Nucleation of superconductivity at a surface in a reversing magnetic field

The linearized Ginzburg–Landau operator H = −∂²/∂x² + (−i∂/∂y − A(x))² acts in the continuum half-plane, with ∂ψ/∂x = 0 at x = 0. The field B = A′ is −2 for 0 < x < 2, 0 for 2 < x < 4 and 1 for x > 4, and A(0) = 0. Enclose E, the bottom of the spectrum.

Bounds are rounded outwards (lower ones down, upper ones up), and the parabolas' minima are rounded down. Gaps come from the printed numbers.

Here A = −2x, −4 and x − 8 in turn. For ψ = e^(iky)f(x), the potential for f is (A − k)², with lowest level E(k).

From above, take f = −6 + 7x − x² on 1 < x < 6, and 0 elsewhere.
x | ∫f² | ∫f′² | ∫Af² | ∫A²f²
1 to 2 | 181/30 | 49/3 | −209/10 | 2568/35
2 to 4 | 976/15 | 14/3 | −3904/15 | 15616/15
4 to 6 | 496/15 | 62/3 | −564/5 | 41008/105
The best k is ⟨A⟩ ≈ −3.78208, with energy 0.4000 + 14.4479 − 14.3041, so E ≤ 0.544.

Outside −6.5 ≤ k ≤ 2.5, |A − k| ≥ 2.5 for 0 ≤ x ≤ 4. Any zero of A − k then has 2.5 magnetic lengths of uniform field on each side. Cut out with Neumann ends, that oscillator starts above 0.98|B|, and the potential is higher everywhere else, so E(k) ≥ 0.98. In between, E(k) − k² is a minimum of functions linear in k, so it's concave and lies above its chords. Fine step potentials bound E(k) at each node:
k | E(k) ≥ | parabola below E back to the last node (rounded) | its minimum
−6.5 | 7.094 | – | –
−4 | 0.470 | k² + 7.8504k + 15.8716 | 0.470 at −4
−3.82 | 0.443 | k² + 7.6700k + 15.1500 | 0.442 at −3.84
−3.7 | 0.454 | k² + 7.6117k + 14.9272 | 0.442 at −3.81
−3.1 | 0.756 | k² + 7.3033k + 13.7863 | 0.451 at −3.65
−2 | 0.996 | k² + 5.3182k + 7.6324 | 0.561 at −2.66
−1 | 0.999 | k² + 3.0030k + 3.0020 | 0.747 at −1.50
0 | 0.999 | k² + 1.0000k + 0.9990 | 0.749 at −0.50
1.2 | 0.999 | k² − 1.2000k + 0.9990 | 0.639 at 0.60
2.5 | 0.999 | k² − 3.7000k + 3.9990 | 0.576 at 1.85
The weakest stretch, −4 to −3.82, gives E ≥ 0.442.

Finite elements at k = −3.818 give E ≤ 0.443294. Adding nodes where the bound is weakest, with each E(k) bounded to five places:
nodes | weakest k | lower | gap/max abs(B) | seconds
2 | −1.66 | −17 | 8.7 | 0.6
4 | −3.57 | −1.5 | 0.97 | 1
7 | −1.00 | −0.01 | 0.23 | 2
11 | −3.81 | 0.44305 | 1.2e-4 | 2
12 | −3.82 | 0.443257 | 1.9e-5 | 2
With 12 nodes, the parabolas stay above the unrounded upper bound outside [−3.86, −3.8], so any minimizing k lies there.

At k = −3.818, ⟨x⟩ ≈ 3.30, ⟨(A − k)²⟩ ≈ 0.140 and E″ ≈ 1.6, and the regions hold 0.0824, 0.6808 and 0.2368 of the state (uncertified). The band dips at least 0.556 below the bulk Landau level 1.